The one-dimensional soft-Coulomb model of [He–H–H–H–H]²⁺

Four electrons on a continuous line repel by w(r) = 1/√(r² + 1), in atomic units. Fixed nuclei of charges 2, 1, 1, 1 and 1 at x = −5.75, −3.25, −0.25, 1.75 and 5.75 attract each with v(x) = −2/√((x + 5.75)² + 1) − 1/√((x + 3.25)² + 1) − 1/√((x + 0.25)² + 1) − 1/√((x − 1.75)² + 1) − 1/√((x − 5.75)² + 1). E is the lowest singlet, and E′ the lowest triplet. Nuclear repulsion is not included.

Bounds, including those on v, orbital energies and Onsager's cost, are rounded outwards (lower ones down, upper ones up). Gaps and the percentage recovered come from the printed numbers.

Cutting the line at ±14 with Neumann conditions can only lower E, and v ≥ −0.520 outside. With one, two, three or four electrons out there, their repulsion dropped and the rest bounded as below, the energy is at least −5.737 − 0.520 = −6.257, −4.234 − 2 × 0.520 = −5.274, −2.357 − 3 × 0.520 = −3.917 or −4 × 0.520 = −2.080. So a lower bound for |x| < 14 holds on the whole line, up to −6.257.

At the nuclei, v(−5.75) = −2 − 1/√7.25 − 1/√31.25 − 1/√57.25 − 1/√133.25 = −2.769, v(−3.25) = −2/√7.25 − 1 − 1/√10 − 1/√26 − 1/√82 = −2.366, v(−0.25) = −2/√31.25 − 1/√10 − 1 − 1/√5 − 1/√37 = −2.286, v(1.75) = −2/√57.25 − 1/√26 − 1/√5 − 1 − 1/√17 = −2.150 and v(5.75) = −2/√133.25 − 1/√82 − 1/√37 − 1/√17 − 1 = −1.691. Inside the cuts, orbitals 1 to 5 have energies of at least −2.357, −2.086, −1.917, −1.638, −1.429. Dropping w gives E ≥ −2 × 2.357 − 2 × 2.086 = −8.886.

Onsager: w is positive definite, so the four electrons with countercharges 1.2, 0.7, 0.7, 0.7 and 0.4 at −5.75, −3.25, −0.25, 1.75 and 5.75 have energy ≥ 0, self-terms included. In place of their repulsion, v becomes −0.8/√((x + 5.75)² + 1) − 0.3/√((x + 3.25)² + 1) − 0.3/√((x + 0.25)² + 1) − 0.3/√((x − 1.75)² + 1) − 0.6/√((x − 5.75)² + 1), at a cost of ½(4 + 1.2² + 0.7² + 0.7² + 0.7² + 0.4²)w(0) + 0.49w(2) + 0.84w(2.5) + 0.49w(3) + 0.28w(4) + 0.49w(5) + 0.84w(5.5) + 0.28w(6) + 0.84w(7.5) + 0.28w(9) + 0.48w(11.5) ≤ 4.765. The new levels inside the cuts give E ≥ −2 × 0.818 − 2 × 0.680 − 4.765 = −7.761, recovering 55% of w's effect (about 2.06).

A preliminary trial state gives E ≤ −6.81. Bazley's inequality w ≥ P[P(w + c)⁻¹P]⁻¹P − c holds for any projection P and shift c > 0. If P keeps the orbital products with energy under the cutoff −6.81 + 6c, all others stay at or above −6.81, and a finite matrix gives the bound. Projected singly, the pairs in the orbitals (1,1,2,2), even or odd under exchange, would trade means for harmonic means:
pair | number | ⟨w⟩ | 1/⟨1/(w + 0.02)⟩ − 0.02
(1,1) even | 1 | 0.687 | 0.593
(1,2) odd | 3 | 0.286 − 0.037 ≈ 0.249 | 0.214
(1,2) even | 1 | 0.286 + 0.037 ≈ 0.323 | 0.235
(2,2) even | 1 | 0.548 | 0.400
First order is about −8.886 + 0.687 + 3 × 0.249 + 0.323 + 0.548 ≈ −6.581. The cutoff −6.69 keeps 170 singlets and gives −6.837. The best trial state's main configurations in the first eight orbitals have these uncertified weights.
orbitals | energy | in that matrix's lowest state | in the best trial state
(1,1,2,2) | −2 × 2.357 − 2 × 2.086 = −8.886 | 0.5101 | 0.5003
(1,1,2,3) | −2 × 2.357 − 2.086 − 1.917 = −8.717 | 0.1664 | 0.1650
(1,1,2,4) | −2 × 2.357 − 2.086 − 1.638 = −8.438 | 0.1332 | 0.1330
(1,1,2,5) | −2 × 2.357 − 2.086 − 1.429 = −8.229 | 0.1059 | 0.1083
(1,1,3,5) | −2 × 2.357 − 1.917 − 1.429 = −8.060 | 0.0155 | 0.0165
(1,1,4,4) | −2 × 2.357 − 2 × 1.638 = −7.990 | 0.0073 | 0.0078
(2,2,3,3) | −2 × 2.086 − 2 × 1.917 = −8.006 | 0.0067 | 0.0077
all others | – | 0.0549 | 0.0614

Rayleigh–Ritz with walls at ±14 gives upper bounds, and gaps are relative to w's effect, 2.06.
c | cutoff | Neumann states | lower | upper | gap | time
0.02 | −6.69 | 170 | −6.837 | −6.821 | 0.78% | 80 ms
0.15 | −5.91 | 494 | −6.8299 | −6.8244 | 0.27% | 0.19 s
0.3 | −5.01 | 1327 | −6.8274 | −6.8251 | 0.11% | 0.97 s
So −6.8274 ≤ E ≤ −6.8251. The trial state has ⟨Σw⟩ ≈ 1.80 and largest natural occupations 1.956, 1.864, 0.113, 0.044, with 1.50, 0.62, 0.83, 0.85 and 0.20 electrons nearest to x = −5.75, −3.25, −0.25, 1.75 and 5.75.

The same method encloses the other state.
state | bound without w (inside the cuts) | main orbitals and weight | lower | upper | minus E
lowest triplet | −8.717 | (1,1,2,5), 39% | −6.7561 | −6.7523 | [0.0690, 0.0751]

Moving the five nuclei gives:
spacings | nuclear repulsion | that plus E | E′ − E
1.5, 2, 1, 3 | 4.5507 | [−3.7460, −3.7427] | [0.1751, 0.1836]
2, 2.5, 1.5, 3.5 | 3.6381 | [−3.8329, −3.8283] | [0.1133, 0.1239]
2.5, 3, 2, 4 | 3.01506 | [−3.8124, −3.8100] | [0.0690, 0.0751]
3, 3.5, 2.5, 4.5 | 2.5688 | [−3.7605, −3.7552] | [0.0350, 0.0477]
4, 4.5, 3.5, 5.5 | 1.9778 | [−3.6546, −3.6459] | [0.0007, 0.0244]
So along this path the total has a local minimum between (1.5, 2, 1, 3) and (2.5, 3, 2, 4).